Is there a complete gap above band 1 of a hexagonal lattice with plane group p3m1?

An atom in the infinite continuum has H = −∇² + V with

V = −0.8 [sin x − sin y − sin(x − y)].

The coordinates are the phases bᵢ·r of the cell's reciprocal basis, so ∇² = ∂x² + ∂x∂y + ∂y², with energies in units of ħ²b₁²/2m. Reciprocal vectors G = (h, j) have integer entries, and |G|² = h² + hj + j². Bound Δ = min E₂(k) − max E₁(k), over the whole Brillouin zone of the primitive cell.

Bounds are rounded outwards (lower ones down, upper ones up), and squared distances are rounded up. Percentages and bounds on Δ come from the printed numbers, unless marked “before rounding” or “by slope”.

Term by term V ≥ −(0.8×3) = −2.4, and subdividing the cell proves V ≥ v = −2.08. Treated as separate oscillators (uncertified), the wells give Δ ≈ 1.4.

well at (in units of π) | per primitive cell | V | curvatures κ | quanta √(2κ) | lowest level
(2/3, 4/3) | 1 | −2.08 | 1.04, 1.04 | 1.44, 1.44 | −0.64

Symmetry and time reversal leave 1/12 of the zone, a triangle with corners Γ = (0, 0), M = (1/2, 0) and K = (1/3, 1/3), where |k|² ≤ 1/3. Plane waves up to a cutoff give upper bounds. On the rest H(k) ≥ d(G) = (|G| − |k|max)² − 2.08. If every d exceeds 0.5, subtracting Σ V|G⟩⟨G|V/(d − 0.5) over them (Schur) gives a lower matrix, whose levels below 0.5 are lower bounds at every k. Where a coarse search puts the edges, the two matrices give:

G² up to | waves | least d | E₁ at K | E₂ at K
3 | 13 | (√4 − 0.577)² − 2.08 ≈ −0.1 | ≤ −0.712, no lower bound | ≤ 0.216, no lower bound
4 | 19 | (√7 − 0.577)² − 2.08 ≈ 2.2 | [−0.793, −0.766] | [0.129, 0.153]
13 | 55 | (√16 − 0.577)² − 2.08 ≈ 9.6 | [−0.774870, −0.774866] | [0.144670, 0.144675]

With 55 waves, the symmetry points and corners show that Δ ≤ 0.145 + 0.775 = 0.92:

k | levels for V = 0 | E₁ | E₂
Γ | 0, 1 (×6) | [−0.796, −0.795] | [0.398, 0.399]
M | 1/4 (×2) | [−0.778, −0.777] | [0.145, 0.146]
K | 1/3 (×3) | [−0.775, −0.774] | [0.144, 0.145]

In between, use that H(k) − |k|² is affine in k. Cut the domain into six cells and freeze the lowest state of each centre. Its energy is at least E₁ and convex in k, so the corners prove E₁ ≤ −0.745, as the worst cell keeps the better bound that the same test gave on a larger cell, from which it was cut:

corners | top Ritz value there | bound kept from a larger cell
Γ, (1/4, 0), (1/6, 1/6) | −0.769, −0.778, −0.769 | –
(1/6, 1/6), (1/3, 1/12), K | −0.766, −0.770, −0.741 | −0.745 on (1/6, 1/6), M, K
(1/4, 0), (1/3, 1/12), (1/6, 1/6) | −0.780, −0.772, −0.778 | –
(1/4, 0), M, (1/3, 1/12) | −0.769, −0.758, −0.777 | –
(1/3, 1/12), (5/12, 1/6), K | −0.762, −0.773, −0.757 | –
(1/3, 1/12), M, (5/12, 1/6) | −0.771, −0.770, −0.769 | –

For E₂, cut the domain afresh, and in each cell add to the lower matrix a large multiple of the projector on the centre's lowest state. That has rank one, so the least eigenvalue μ is still at most E₂. For any point c, μ − |k − c|² is concave in k, so its least value at the corners bounds the whole cell. With rounded entries this gives E₂ ≥ 0.124:

corners | μ there | c | squared distance to c | least difference
Γ, (1/4, 0), (1/6, 1/6) | 0.374, 0.227, 0.201 | (1/6, 1/6) | 0.084, 0.021, 0 | 0.201
(1/6, 1/6), (1/3, 1/12), K | 0.198, 0.166, 0.128 | (0.33, 0.28) | 0.059, 0.039, 0.004 | 0.124
(1/4, 0), (1/3, 1/12), (1/6, 1/6) | 0.230, 0.161, 0.211 | (1/3, 1/12) | 0.021, 0, 0.021 | 0.161
(1/4, 0), M, (1/3, 1/12) | 0.217, 0.130, 0.167 | M | 0.063, 0, 0.021 | 0.130
(1/3, 1/12), (5/12, 1/6), K | 0.158, 0.144, 0.137 | (0.33, 0.25) | 0.028, 0.008, 0.008 | 0.129
(1/3, 1/12), M, (5/12, 1/6) | 0.160, 0.144, 0.144 | (0.46, 0.08) | 0.016, 0.005, 0.006 | 0.138

Conversely, E₁ ≥ −0.774870 at K and E₂ ≤ 0.144675 there too, so Δ ≤ 0.919545. The slack is the distance to that, as a share of its size. Now bisect the worst cell repeatedly, each half keeping its parent's bound if that is better. Here the corner values and distances aren't rounded. For comparison, the last column uses only that √(E + 2.08) has slope at most 1 in k, with at least as many cells.

cells | max E₁ ≤ | min E₂ ≥ | Δ ≥ | slack | time | Δ ≥, by slope
1 + 1 | −0.678 | 0.087 | 0.765 | 17% | 7 ms | −0.872
6 + 6 | −0.745 | 0.125 | 0.870 | 5.4% | 51 ms | 0.061
24 + 24 | −0.7721 | 0.1436 | 0.9157 | 0.42% | 0.2 s | 0.545
100 + 100 | −0.774826 | 0.144670 | 0.919496 | 0.0053% | 0.9 s | 0.739

So 0.919496 ≤ Δ ≤ 0.919545, and the gap is complete. Before rounding, the cutoff's uncertainty in the two levels behind the upper bound makes up 15% of this interval. Discarding the cells whose bounds rule them out puts the maximum within 0.055 of K and the minimum within 0.0091 of K, up to symmetry. The oscillator estimate is about 1.5 times the gap.

The same proof at other depths gives:

V scaled by | max E₁ | min E₂ | Δ
0.25 | [0.124, 0.125] | [0.299, 0.300] | [0.174, 0.176]
0.5 | [−0.141, −0.140] | [0.285, 0.286] | [0.425, 0.427]
0.75 | [−0.445, −0.443] | [0.232, 0.234] | [0.675, 0.679]
1 | [−0.774870, −0.774826] | [0.144670, 0.144675] | [0.919496, 0.919545]